Binary alloy on the hcp lattice, with V₁, V₁′, V₃, W₁ and W₂

The infinite hcp lattice consists of the integer points (x, y, z) with x − y ≡ 0 mod 3 for even z and x − y ≡ 1 mod 3 for odd z, with metric R² = x² + xy + y² + 2z². Each site has an occupation n = 0 or 1, and H = Σ V nᵢnⱼ + Σ W nᵢnⱼnₖ, counting each pair once, with couplings labelled by symmetry class. A solute atom has n = 1, and a host atom n = 0. W₁ acts on every image of the equilateral triangle (0,0,0), (1,1,0), (−1,2,0) (1 per site). W₂ acts on every image of the equilateral triangle (0,0,0), (1,1,0), (1,0,1) (6 per site).

class | R² | example | pairs per site
1 | 3 | (0,0,0) to (1,1,0), Δz = 0 | 3
1′ | 3 | (0,0,0) to (1,0,1), Δz = ±1 | 3
3 | 8 | (0,0,0) to (0,0,2) | 1

Bound the least energy per site E₀ at each concentration θ from 0 to 1, for (V₁, V₁′, V₃, W₁, W₂) = (6, 4, −2, −1, −1), (8, −1, 3, −3, 2), (5, 4, 1, −1, −1), (4, 4, 1, 1, −2) and (6, 5, 3, −3, −2).

With spatial averages θ = ⟨n⟩, P = ⟨nᵢnⱼ⟩ and T = ⟨nᵢnⱼnₖ⟩, the energy per site is E = 3V₁P₁ + 3V₁′P₁′ + V₃P₃ + W₁T₁ + 6W₂T₂. An inequality that holds in every state of a small cluster can be averaged over all the cluster's symmetry images. That makes it a linear constraint on these moments in any configuration, periodic or not. Below, a, b, c, … are the values on a cluster's sites, in order, and brackets give the classes of their pairs. Coexisting domains of two structures attain the chord between their points (θ, E). Kanamori's method proves a chord to be E₀ by writing E minus the chord as a sum of nonnegative terms.

For (6, 4, −2, −1, −1), E = 18P₁ + 12P₁′ − 2P₃ − T₁ − 6T₂. A search of periodic cells suggests these structures, with moments (θ, P₁, P₁′, P₃, T₁, T₂):
I: the pure host; (0, 0, 0, 0, 0, 0); E = 0
II: solute atoms only at (0,0,0), (0,2,1), with periods (0,0,2), (2,2,0), (−2,4,0) (8-site cell, D0₁₉ order); (1/4, 0, 0, 1/4, 0, 0); E = −1/2
III: solute atoms only where x + y ≡ 0 mod 3 (6-site cell, space group Cmcm); (1/3, 0, 1/9, 1/3, 0, 0); E = 2/3
IV: solute atoms only where x + y ≡ 0 mod 2 (4-site cell, B19 order); (1/2, 1/6, 1/6, 1/2, 0, 0); E = 4
V: host atoms only where x ≡ 0 mod 3 (6-site cell, space group Cmcm); (2/3, 1/3, 4/9, 2/3, 0, 2/9); E = 26/3
VI: the pure solute; (1, 1, 1, 1, 1, 1); E = 21

On the pair a (0,0,0), b (0,0,2) [in class 3], L₁ = ⟨b(1−a)⟩ = θ − P₃ ≥ 0.
On the equilateral triangle a (0,0,0), b (1,1,0), c (−1,2,0) [all pairs in class 1; abc in T₁], ⟨ab(1−c) + ac(1−b) + bc(1−a)⟩ = 3P₁ − 3T₁, so L₂ = P₁ − T₁ ≥ 0.
On (0,0,0), (1,1,0), (1,0,1) [ab in class 1; abc in T₂], L₃ = ⟨ab(1−c)⟩ = P₁ − T₂ ≥ 0.
Chord I–II is exact, as E + 2θ = 2L₁ + L₂ + 6L₃ + 11P₁ + 12P₁′ ≥ 0.
On the regular tetrahedron a (2,−1,0), b (0,0,0), c (1,1,0), d (1,0,1) [ab, ac, bc in class 1; ad, bd, cd in 1′; abd, acd, bcd in T₂], L₄ = ⟨abc(1−d) + (1−a)(1−b)(1−c)(1−d)⟩ = 1 − 4θ + 3P₁ + 3P₁′ − 3T₂ ≥ 0.
Chord II–III is exact, as E − (14θ − 4) = 2L₁ + L₂ + 4L₄ + 5P₁ + 6T₂ ≥ 0.
On the sites of L₂, L₅ = ⟨(1−a)(1−b)(1−c)⟩ = 1 − 3θ + 3P₁ − T₁ ≥ 0.
Chord III–IV is exact, as E − (20θ − 6) = 2L₁ + 4L₄ + 2L₅ + T₁ + 6T₂ ≥ 0.
On (0,0,0), (1,1,0), (1,0,1) [ab in 1; ac, bc in 1′; abc in T₂], L₆ = ⟨(1−a)(1−b)(1−c)⟩ = 1 − 3θ + P₁ + 2P₁′ − T₂ ≥ 0.
Chord IV–V is exact, as E − (28θ − 10) = 2L₁ + 4L₅ + 6L₆ + 3T₁ ≥ 0.
On (0,0,0), (1,1,0) [in class 1], L₇ = ⟨(1−a)(1−b)⟩ = 1 − 2θ + P₁ ≥ 0.
Chord V–VI is exact, as E − (37θ − 16) = 2L₁ + L₅ + 6L₆ + 9L₇ ≥ 0.

The formation energies E − 21θ are −23/4 (II), −19/3 (III), −13/2 (IV) and −16/3 (V). A linear program at fixed θ also bounds E₀, starting from the range that the one-site moment leaves each term alone (Fréchet's inequalities). The table gives its bound at the θ of II, III, IV and V as larger clusters are admitted, and the worst gap there, relative to the 59/27 by which III beats a random arrangement with the same θ, which has E = 77/27.

θ | 1/4 | 1/3 | 1/2 | 2/3 | gap
each term alone (Fréchet) | −9/4 | −3 | −9/2 | 4 | 389%
plus L on ≤ 3 sites | −1/2 | −2/3 | 4 | 26/3 | 61%
plus L on ≤ 4 sites | −1/2 | 2/3 | 4 | 26/3 | 0

For (8, −1, 3, −3, 2), E = 24P₁ − 3P₁′ + 3P₃ − 3T₁ + 12T₂. The candidates are:
I: θ = 0, E = 0
VII: solute atoms only where x + z ≡ 0 mod 3 (6-site cell, space group C2/c); (1/3, 0, 1/9, 0, 0, 0); E = −1/3
VIII: solute atoms only where 2x − z ≡ 0, 1 mod 5 (10-site cell, space group C2/c); (2/5, 1/15, 2/15, 0, 0, 0); E = 6/5
IX: solute atoms only where 2x + 2y + z ≡ 0, 1 mod 4 (4-site cell, space group C2/m); (1/2, 1/6, 1/4, 0, 0, 1/12); E = 17/4
X: host atoms only where 2x − z ≡ 0, 1 mod 5 (10-site cell, space group C2/c); (3/5, 4/15, 1/3, 1/5, 0, 2/15); E = 38/5
XI: host atoms only where x + y − z ≡ 0 mod 3 (6-site cell, space group C2/c); (2/3, 1/3, 4/9, 1/3, 0, 2/9); E = 31/3
XII: host atoms only at (0,0,0), (0,2,1), with periods (0,0,2), (2,2,0), (−2,4,0) (8-site cell, D0₁₉ order); (3/4, 1/2, 1/2, 3/4, 1/4, 1/4); E = 15
XIII: host atoms only where 2x − z ≡ 0 mod 5 (10-site cell, space group C2/c); (4/5, 3/5, 3/5, 3/5, 2/5, 2/5); E = 18
VI: θ = 1, E = 33

On the regular tetrahedron a (2,−1,0), b (0,0,0), c (1,1,0), d (1,0,1) [ad, bd, cd in class 1′; abd, acd, bcd in T₂], L₈ = ⟨abcd + d(1−a)(1−b)(1−c)⟩ = θ − 3P₁′ + 3T₂ ≥ 0.
Chord I–VII is exact, as E + θ = 3L₂ + L₈ + 21P₁ + 3P₃ + 9T₂ ≥ 0.
Chord VII–VIII is exact, as E − (23θ − 8) = 8L₅ + L₈ + 3P₃ + 5T₁ + 9T₂ ≥ 0.
On the triangular bipyramid a (1,0,−1), b (2,−1,0), c (0,0,0), d (1,1,0), e (1,0,1) [bc, bd, cd in 1; ab, ac, ad, be, ce, de in 1′; ae in 3], the integer N = a+b+c+d+e has ⟨N⟩ = 5θ and ⟨N²⟩ = 5θ + 6P₁ + 12P₁′ + 2P₃, so (N−2)(N−3) ≥ 0 gives L₉ = 3 − 10θ + 3P₁ + 6P₁′ + P₃ ≥ 0.
Chord VIII–IX is exact, as E − ((61/2)θ − 11) = (13/2)L₅ + 4L₈ + (3/2)L₉ + (3/2)P₃ + (7/2)T₁ ≥ 0.
On the sites of L₁, L₁₀ = ⟨(1−a)(1−b)⟩ = 1 − 2θ + P₃ ≥ 0.
Chord IX–X is exact, as E − ((67/2)θ − 25/2) = (13/2)L₅ + 4L₈ + (3/2)L₉ + (3/2)L₁₀ + (7/2)T₁ ≥ 0.
Chord X–XI is exact, as E − (41θ − 17) = 5L₅ + 9L₆ + 7L₈ + 3L₁₀ + 2T₁ ≥ 0.
On (0,0,0), (1,1,0), (1,0,1) [ac, bc in class 1′; abc in T₂], L₁₁ = ⟨c(1−a)(1−b)⟩ = θ − 2P₁′ + T₂ ≥ 0.
On the sites of L₉, N = a+b+c+d+e has ⟨N⟩ = 5θ and ⟨N²⟩ = 5θ + 6P₁ + 12P₁′ + 2P₃, so (N−3)(N−4) ≥ 0 gives L₁₂ = 6 − 15θ + 3P₁ + 6P₁′ + P₃ ≥ 0.
Chord XI–XII is exact, as E − (56θ − 27) = 3L₅ + 6L₇ + L₈ + 9L₁₁ + 3L₁₂ ≥ 0.
On (0,0,0), (1,0,1) [in class 1′], L₁₃ = ⟨(1−a)(1−b)⟩ = 1 − 2θ + P₁′ ≥ 0.
Chord XII–XIII is exact, as E − (60θ − 30) = 3L₅ + 6L₇ + 12L₁₁ + 3L₁₂ + 3L₁₃ ≥ 0.
Chord XIII–VI is exact, as E − (75θ − 42) = 3L₅ + 15L₇ + 3L₁₀ + 12L₁₁ + 21L₁₃ ≥ 0.
The formation energies E − 33θ are −34/3 (VII), −12 (VIII), −49/4 (IX), −61/5 (X), −35/3 (XI), −39/4 (XII) and −42/5 (XIII). At θ = 1/3 the linear program's bound, with Fréchet's inequalities always kept, drops from −1/3 to −1/2 without L₈. No other single L matters there.

For (5, 4, 1, −1, −1), E = 15P₁ + 12P₁′ + P₃ − T₁ − 6T₂. The candidates are:
I: θ = 0, E = 0
XIV: solute atoms only where 2x − z ≡ 0 mod 5 (10-site cell, space group C2/c); (1/5, 0, 0, 0, 0, 0); E = 0
II: θ = 1/4, E = 1/4
VII: θ = 1/3, E = 4/3
VIII: θ = 2/5, E = 13/5
X: θ = 3/5, E = 37/5
XI: θ = 2/3, E = 28/3
VI: θ = 1, E = 21

Chord I–XIV is exact, as E = L₂ + 6L₃ + 8P₁ + 12P₁′ + P₃ ≥ 0.
On the sites of L₉, N = a+b+c+d+e has ⟨N⟩ = 5θ and ⟨N²⟩ = 5θ + 6P₁ + 12P₁′ + 2P₃, so (N−1)(N−2) ≥ 0 gives L₁₄ = 1 − 5θ + 3P₁ + 6P₁′ + P₃ ≥ 0.
Chord XIV–II is exact, as E − (5θ − 1) = L₂ + 6L₃ + L₁₄ + 5P₁ + 6P₁′ ≥ 0.
Chord II–VII is exact, as E − (13θ − 3) = L₂ + 2L₄ + L₁₄ + 5P₁ ≥ 0.
Chord VII–VIII is exact, as E − (19θ − 5) = 4L₄ + L₅ + P₃ + 6T₂ ≥ 0.
Chord VIII–X is exact, as E − (24θ − 7) = 2L₄ + 2L₅ + L₉ + T₁ ≥ 0.
Chord X–XI is exact, as E − (29θ − 10) = 2L₄ + 2L₅ + L₁₂ + T₁ ≥ 0.
Chord XI–VI is exact, as E − (35θ − 14) = L₅ + 6L₆ + 6L₇ + L₁₀ ≥ 0.
The formation energies E − 21θ are −21/5 (XIV), −5 (II), −17/3 (VII), −29/5 (VIII), −26/5 (X) and −14/3 (XI). At θ = 1/3 the linear program's bound drops from 4/3 to 1 without L₄. No other single L matters there.

For (4, 4, 1, 1, −2), E = 12P₁ + 12P₁′ + P₃ + T₁ − 12T₂. The candidates are:
I: θ = 0, E = 0
XIV: θ = 1/5, E = 0
II: θ = 1/4, E = 1/4
VII: θ = 1/3, E = 4/3
IX: θ = 1/2, E = 4
XI: θ = 2/3, E = 7
VI: θ = 1, E = 14

Chord I–XIV is exact, as E = 12L₃ + 12P₁′ + P₃ + T₁ ≥ 0.
On the triangular bipyramid a (1,0,−1), b (2,−1,0), c (0,0,0), d (1,1,0), e (1,0,1), add these lines, whose means follow the arrows:
  −(a + b + c + d + e) → −5θ
  bc + bd + cd → 3P₁
  ab + ac + ad + be + ce + de → 6P₁′
  ae → P₃
  −(abc + abd + acd + bce + bde + cde) → −6T₂
Over 2⁵ states the least sum is −1, so L₁₅ = 1 − 5θ + 3P₁ + 6P₁′ + P₃ − 6T₂ ≥ 0.
Chord XIV–II is exact, as E − (5θ − 1) = 6L₃ + L₁₅ + 3P₁ + 6P₁′ + T₁ ≥ 0.
Chord II–VII is exact, as E − (13θ − 3) = 2L₄ + L₁₅ + 3P₁ + T₁ ≥ 0.
Chord VII–IX is exact, as E − (16θ − 4) = 2L₄ + L₅ + L₁₅ + 2T₁ ≥ 0.
Chord IX–XI is exact, as E − (18θ − 5) = 4L₄ + L₁₀ + T₁ ≥ 0.
On the sites of L₂, ⟨a(1−b)(1−c) + b(1−a)(1−c) + c(1−a)(1−b)⟩ = 3θ − 6P₁ + 3T₁, so L₁₆ = θ − 2P₁ + T₁ ≥ 0.
Chord XI–VI is exact, as E − (21θ − 7) = 4L₄ + 2L₇ + L₁₀ + L₁₆ ≥ 0.
The formation energies E − 14θ are −14/5 (XIV), −13/4 (II), −10/3 (VII), −3 (IX) and −7/3 (XI). At θ = 1/4 the linear program's bound drops from 1/4 to 0 without L₁₅. No other single L matters there.

For (6, 5, 3, −3, −2), E = 18P₁ + 15P₁′ + 3P₃ − 3T₁ − 12T₂. The candidates are:
I: θ = 0, E = 0
XIV: θ = 1/5, E = 0
VII: θ = 1/3, E = 5/3
VIII: θ = 2/5, E = 16/5
IX: θ = 1/2, E = 23/4
XV: host atoms only where 4x − y + 6z ≡ 0, 3, 7, 9, 13, 16 mod 24 (16-site cell, space group C2/c); (5/8, 3/8, 3/8, 1/4, 1/4, 1/4); E = 75/8
VI: θ = 1, E = 21

Chord I–XIV is exact, as E = 3L₂ + 12L₃ + 3P₁ + 15P₁′ + 3P₃ ≥ 0.
Chord XIV–VII is exact, as E − ((25/2)θ − 5/2) = 3L₂ + (15/2)L₃ + (7/4)L₁₄ + (3/4)L₁₅ + (1/2)P₃ ≥ 0.
Chord VII–VIII is exact, as E − (23θ − 6) = (7/2)L₅ + (5/2)L₁₅ + (1/2)P₃ + (1/2)T₁ + 3T₂ ≥ 0.
Chord VIII–IX is exact, as E − ((51/2)θ − 7) = (7/2)L₅ + (1/2)L₉ + 2L₁₅ + (1/2)P₃ + (1/2)T₁ ≥ 0.
On a cluster of 9 sites, optimized weights (not listed), checked on all 2⁹ states, give L₁₇ = 25 − 80θ + 24P₁ + 54P₁′ + 13P₃ − 30T₂ ≥ 0.
Chord IX–XV is exact, as E − (29θ − 35/4) = (5/4)L₄ + 3L₅ + (5/8)L₁₀ + (3/4)L₁₅ + (1/8)L₁₇ ≥ 0.
Chord XV–VI is exact, as E − (31θ − 10) = L₄ + 3L₅ + 3L₆ + 2L₁₀ + L₁₅ ≥ 0.
The formation energies E − 21θ are −21/5 (XIV), −16/3 (VII), −26/5 (VIII), −19/4 (IX) and −15/4 (XV).

The searches whose results were kept took 1 s.